The spinless Salpeter equation for a particle of mass 1 in the Yukawa potential

In the continuum in three dimensions (ħ = c = 1), H = √(p² + 1) + V(r), with V = −0.2e^(−0.02r)/r. Bound the lowest level E for ℓ = 0 and 1. Gaps are relative to the binding energy below 1.

Bounds are rounded outwards (lower ones down, upper ones up). Gaps and other percentages come from the printed numbers.

Two local substitutes for the root give lower bounds. One is Herbst's inequality, which in the sector ℓ is |p| ≥ C/r with C = 2Γ(ℓ/2 + 1)²/Γ(ℓ/2 + ½)². It's applied after √(p² + 1) ≥ s|p| + √(1 − s²) for any s in [0, 1]. The other uses that the square root is operator monotone: for any φ(r), 1 + p² ≥ M = 1 + φ′ + (2ℓ + 2)φ/r − φ², so H ≥ V + √M if M ≥ 0. From above, the root lies below each tangent (1 + p² + μ²)/(2μ), which gives a Schrödinger operator, and Ritz's method can take it exactly in momentum space. All bounds are proved in interval arithmetic. Brackets show the gap to the best bound on the other side.

For ℓ = 0, where the binding energy is about 0.0172 (uncertified):
- With C = 2/π and s = 0.32, V + 0.32C/r ≥ 0, with its minimum at r → ∞, and the mass adds about 0.94742, so E ≥ 0.9474 (206%).
- φ = 0.137/r + 0.192r/√(1 + r²) gives M = 0.118231/r² + 1 + 0.523392/√(1 + r²) − 0.036864r²/(1 + r²) − 0.192r²/(1 + r²)^(3/2) and E ≥ 0.9813 (9.0%), tightest at r ≈ 3.9 and ∞.
- φ = 0.15/r + 0.172r/√(1 + r²) + 0.0061r e^(−0.1r) gives M = 0.1275/r² + 1 + 0.01647e^(−0.1r) − 0.00061r e^(−0.1r) − 0.00003721r²e^(−0.2r) + 0.4644/√(1 + r²) − 0.0020984r²e^(−0.1r)/√(1 + r²) − 0.029584r²/(1 + r²) − 0.172r²/(1 + r²)^(3/2) and E ≥ 0.98202 (4.8%), tightest at r ≈ 3.5.
- φ = 0.09/r + 0.07r/√(1 + r²) + 0.0034r e^(−0.1r) + 0.1166r/√(0.04 + r²) gives E ≥ 0.98240 (2.6%), tightest at r ≈ 2.5 and 11.
- The best φ solves a Klein–Gordon problem: a validated node count shows 1 + p² ≥ max(0.98264 − V, 0)², so E ≥ 0.98264 (1.2%).
- The nonrelativistic tangent μ = 1 adds 1 to the level of p²/2 + V, at most −0.016282, so E ≤ 0.98372 (6.3%).
- The tangent μ = 1.02 adds about 1.000196 to the level of p²/2.04 + V, at most −0.016677, so E ≤ 0.98352 (5.1%).
- The radial function e^(−0.21r) has ⟨V⟩ = −9261/242000 ≈ −0.038269 and ⟨p²⟩ = 0.0441, so Jensen's inequality would put its kinetic term below 1.021813. Its momentum density, ∝ p²/(p² + 0.0441)⁴, gives about 1.021245, so E ≤ 0.98298 (2.0%).
- Polynomials of 4, 6 and 8 terms times e^(−0.4r) give E ≤ 0.982973, 0.982863 and 0.982851 (1.1 s).
So 0.98264 ≤ E ≤ 0.982851, a gap of 1.2%. The last Ritz step gained 5.7% of that.

For ℓ = 1, where the binding energy is about 0.00188 (uncertified):
- With C = π/2 and s = 0.13, V + 0.13C/r ≥ 0, with its minimum at r → ∞, and the mass adds about 0.991514, so E ≥ 0.99151 (351%).
- φ = 1.5/r gives M = 2.25/r² + 1 and E ≥ 0.99465 (184%), tightest at r ≈ 11.
- φ = 0.02/r + 11.3/(100 + r) gives M = 0.0596/r² + 1 + 44.748/(r(100 + r)) − 138.99/(100 + r)² and E ≥ 0.99785 (14%), tightest at r ≈ 20.
- φ = 0.014/r + 10.014/(100 + r) + 0.000635r e^(−0.01r) gives M = 0.041804/r² + 1 + 0.00315722e^(−0.01r) − 0.00000635r e^(−0.01r) − 0.000000403225r²e^(−0.02r) + 39.775608/(r(100 + r)) − 0.01271778r e^(−0.01r)/(100 + r) − 110.294196/(100 + r)² and E ≥ 0.9981113 (0.25%), tightest at r ≈ 10 and 31.
- The best φ gives E ≥ 0.99811582 (0.012%).
- The nonrelativistic tangent μ = 1 adds 1 to the level of p²/2 + V, at most −0.001861375, so E ≤ 0.99813863 (1.2%).
- The tangent μ = 1.0043 adds about 1.000009205 to the level of p²/2.0086 + V, at most −0.001879602, so E ≤ 0.99812961 (0.73%).
- The radial function r e^(−0.093r) has ⟨V⟩ ≈ −0.006181101 and ⟨p²⟩ = 0.008649, so Jensen's inequality would put its kinetic term below 1.004315190. Its momentum density, ∝ p⁴/(p² + 0.008649)⁶, gives about 1.004303325, so E ≤ 0.99812223 (0.34%).
- Polynomials of 4, 6 and 8 terms times r e^(−0.15r) give E ≤ 0.99812570, 0.99811642 and 0.99811605 (1.3 s).
So 0.99811582 ≤ E ≤ 0.99811605, a gap of 0.012%.

The step from ℓ = 0 to ℓ = 1 is therefore between 0.01526 and 0.01548.